Weighted clusters for the spin-1/2 Heisenberg model on the rhombohedral lattice, J = (0.8, 1)

Spins 1/2 sit on the infinite rhombohedral lattice (triangular layers in ABC stacking). Its 3D cell has one site (A), and A(1,−1,0) is A shifted by (1,−1,0) cells. Each cell's six bonds form two symmetry classes:
class 1, J₁ = 0.8: A–A(1,−1,0), A–A(1,0,1), A–A(0,1,1) (in a layer, making sheets)
class 2, J₂ = 1: A–A(1,0,0), A–A(0,1,0), A–A(0,0,1) (between layers, making a connected net)
H = Σ J Sᵢ·Sⱼ counts each bond once, with ħ = 1. Bound the ground-state energy per site, e.

Bounds are rounded outwards (lower ones down, upper ones up), and a tiny safety margin can shift even round values. Gaps and percentages come from the printed numbers.

Let c₁, c₂ be the means of ⟨S·S⟩ over each class. Then e = 2.4 c₁ + 3c₂. Adding angular momenta shows 3c₁ ≥ −3/4 on a triangle (A, A(1,−1,0), A(0,−1,−1)) and c₁ + 2c₂ ≥ −3/4 on a triangle (A, A(1,0,0), A(0,0,−1)). Multiplying by 0.3 and 1.5 and summing gives e ≥ −1.3500.

Any state bounds e from above. These repeat a unit along the given cell vectors, perhaps with commuting or disjoint gates on top, so that interval arithmetic can evaluate them on the infinite lattice.
optimized unit | repeated by | e ≤
two unentangled spins | (1,0,0) (1,−1,1) (0,1,1) | −0.45 + 10⁻⁶
two spins with 12 commuting gates exp(−iθSᶻSᶻ), one a bond, in local axes | (1,0,0) (1,−1,1) (0,1,1) | −0.6132
one 14-site cluster | (2,−1,−1) (1,0,2) (0,3,1) | −0.5613
one 12-site cluster joined by three 4-site gates | (2,0,0) (1,1,3) (1,−2,0) | −0.6083

For Anderson's cluster bound, spread one cell's total couplings, 2.4 for c₁ and 3 for c₂, over the matching terms in a cluster, to make an operator W. Averaged over its symmetry copies, ⟨W⟩ = e in the ground state, so e ≥ λ for its lowest eigenvalue λ. The weights can be tuned, and other terms added with weights that cancel over equivalent places, since neither changes that average. These are six of 50 clusters tried with tuned weights, each the best trade-off of bound and simplicity in its size range, except III, picked as a weaker contrast:
I, a triangle with two of its 22 neighbours: A, A(1,0,0), A(0,0,−1), A(0,1,0), A(1,0,−1)
II, a triangle with five of its 22 neighbours: A, A(1,0,0), A(0,0,−1), A(0,1,0), A(1,−1,−1), A(1,0,−1), A(1,−1,0), A(0,−1,−1)
III, a tetrahedron with three of its 24 neighbours and one further site: A, A(1,0,0), A(0,1,0), A(0,0,−1), A(1,1,0), A(1,0,−1), A(0,1,−1), A(1,1,−1)
IV, A with ten of its twelve neighbours: A, A(−1,0,−1), A(0,1,1), A(−1,0,0), A(0,1,0), A(0,0,1), A(0,0,−1), A(1,0,0), A(0,−1,0), A(1,0,1), A(0,−1,−1)
V, A with its twelve neighbours: A, A(1,−1,0), A(−1,1,0), A(1,0,1), A(−1,0,−1), A(0,1,1), A(0,−1,−1), A(1,0,0), A(−1,0,0), A(0,1,0), A(0,−1,0), A(0,0,1), A(0,0,−1)
VI, a class-2 bond with twelve of its 18 neighbours and two further sites: A, A(1,0,0), A(0,1,0), A(0,0,−1), A(1,−1,0), A(1,0,1), A(0,1,−1), A(1,−1,1), A(0,1,1), A(0,−1,−1), A(1,1,1), A(1,−1,−1), A(0,−1,0), A(0,0,1), A(1,1,0), A(1,0,−1)

The table has certified lower bounds on e, with the number of free weights in brackets. The gap is from a row's best bound to the best trial state's energy, relative to that energy's magnitude, 0.6132.
cluster | sites | bonds by class | equal weights | tuned weights | added pair terms | added four-site terms | gap | seconds
I | 5 | 3+5 | −1.3314 | −1.1912 (3) | none free | −1.1001 (4) | 79% | <0.1
II | 8 | 8+10 | −1.1384 | −0.9856 (9) | −0.9840 (12) | −0.9364 (59) | 53% | 0.3
III | 8 | 6+12 | −1.1001 | −1.1001 (1) | none free | none free | 79% | 0.2
IV | 11 | 12+14 | −1.1049 | −0.8629 (6) | −0.8565 (10) | −0.8139 (107) | 33% | 5
V | 13 | 18+18 | −0.9330 | −0.7953 (3) | none free | −0.7843 (18) | 28% | 2
VI | 16 | 20+27 | −0.9811 | −0.8457 (12) | −0.8329 (24) | not run | 36% | 27
On V, tuned weights close 43% of the gap from −0.9330, added pair terms none and added four-site terms 3.4%. The 13 sites of V beat the 16 of VI by 0.0486.

Number the sites of V from 1 to 13. Each row's terms share its weight evenly.
for | terms | equal weight | mean in a ground state of that W | tuned weight
c₁ | 1–2, 1–3, 1–4, 1–5, 1–6, 1–7 | 0.8 | −0.116 | 1.494
c₁ | 2–4, 2–7, 3–5, 3–6, 4–6, 5–7 | 0.8 | 0.015 | 0.329
c₁ | 8–10, 8–13, 9–11, 9–12, 10–13, 11–12 | 0.8 | −0.166 | 0.577
c₂ | 1–8, 1–9, 1–10, 1–11, 1–12, 1–13 | 1 | −0.049 | 1.994
c₂ | 2–8, 2–11, 3–9, 3–10, 4–8, 4–12, 5–9, 5–13, 6–10, 6–12, 7–11, 7–13 | 2 | −0.335 | 1.006
Equal weights let c₂ be −0.335 on 2–8 but −0.049 on the equivalent 1–8. Tuning gives these two terms the weights 0.084 and 0.33, and both means become −0.171 in a mixture of the tuned W's lowest states. For total Sᶻ = 1/2, 3/2, 5/2, 7/2, 9/2, W's lowest levels are −0.7953, −0.7953, −0.7953, −0.7368, −0.6471, and no other sector goes below the least of them. With these rounded weights, interval Cholesky factorization proves W ≥ −0.7953, so e ≥ −0.7953.

The best lower bound is the table's entry for V with added four-site terms, whose certificate isn't printed. So −0.7843 ≤ e ≤ −0.6132, which is 0.1632 to 0.3343 below the unentangled state's −0.45. Diagonalizing 15 sites with periods (2,−1,−1) (2,−2,1) (1,2,2) gives an uncertified −0.5969, which the upper bound rules out for the infinite lattice.
uncertified mean | optimum of cluster V | best trial state | difference × coefficient in e
c₁ | −0.1184 | −0.0979 | 0.0492
c₂ | −0.1667 | −0.1261 | 0.1218
The last column adds up to 0.1710, which differs from cluster V's gap of 0.1711 owing to rounding.

Retuning cluster V, without added terms, at other values of J₁ gives these bounds, beside its uncertified means:
J₁ | e ≥ | c₁ | c₂
0.2 | −0.8443 | 0.24 | −0.33
0.4 | −0.7401 | 0.04 | −0.26
0.6 | −0.7418 | −0.05 | −0.22
1 | −0.8751 | −0.15 | −0.15
1.2 | −0.9681 | −0.16 | −0.13
1.6 | −1.1763 | −0.18 | −0.10
Used as a trial state at another J₁, the original ground state has energy e + (3c₁)(J₁ − 0.8), which can't be below that row's bound. Since e ≤ −0.6132, J₁ = 1.6 gives c₁ ≥ (−1.1763 + 0.6132)/2.4 ≥ −0.235 and J₁ = 0.4 gives c₁ ≤ (−0.7401 + 0.6132)/(−1.2) ≤ 0.106.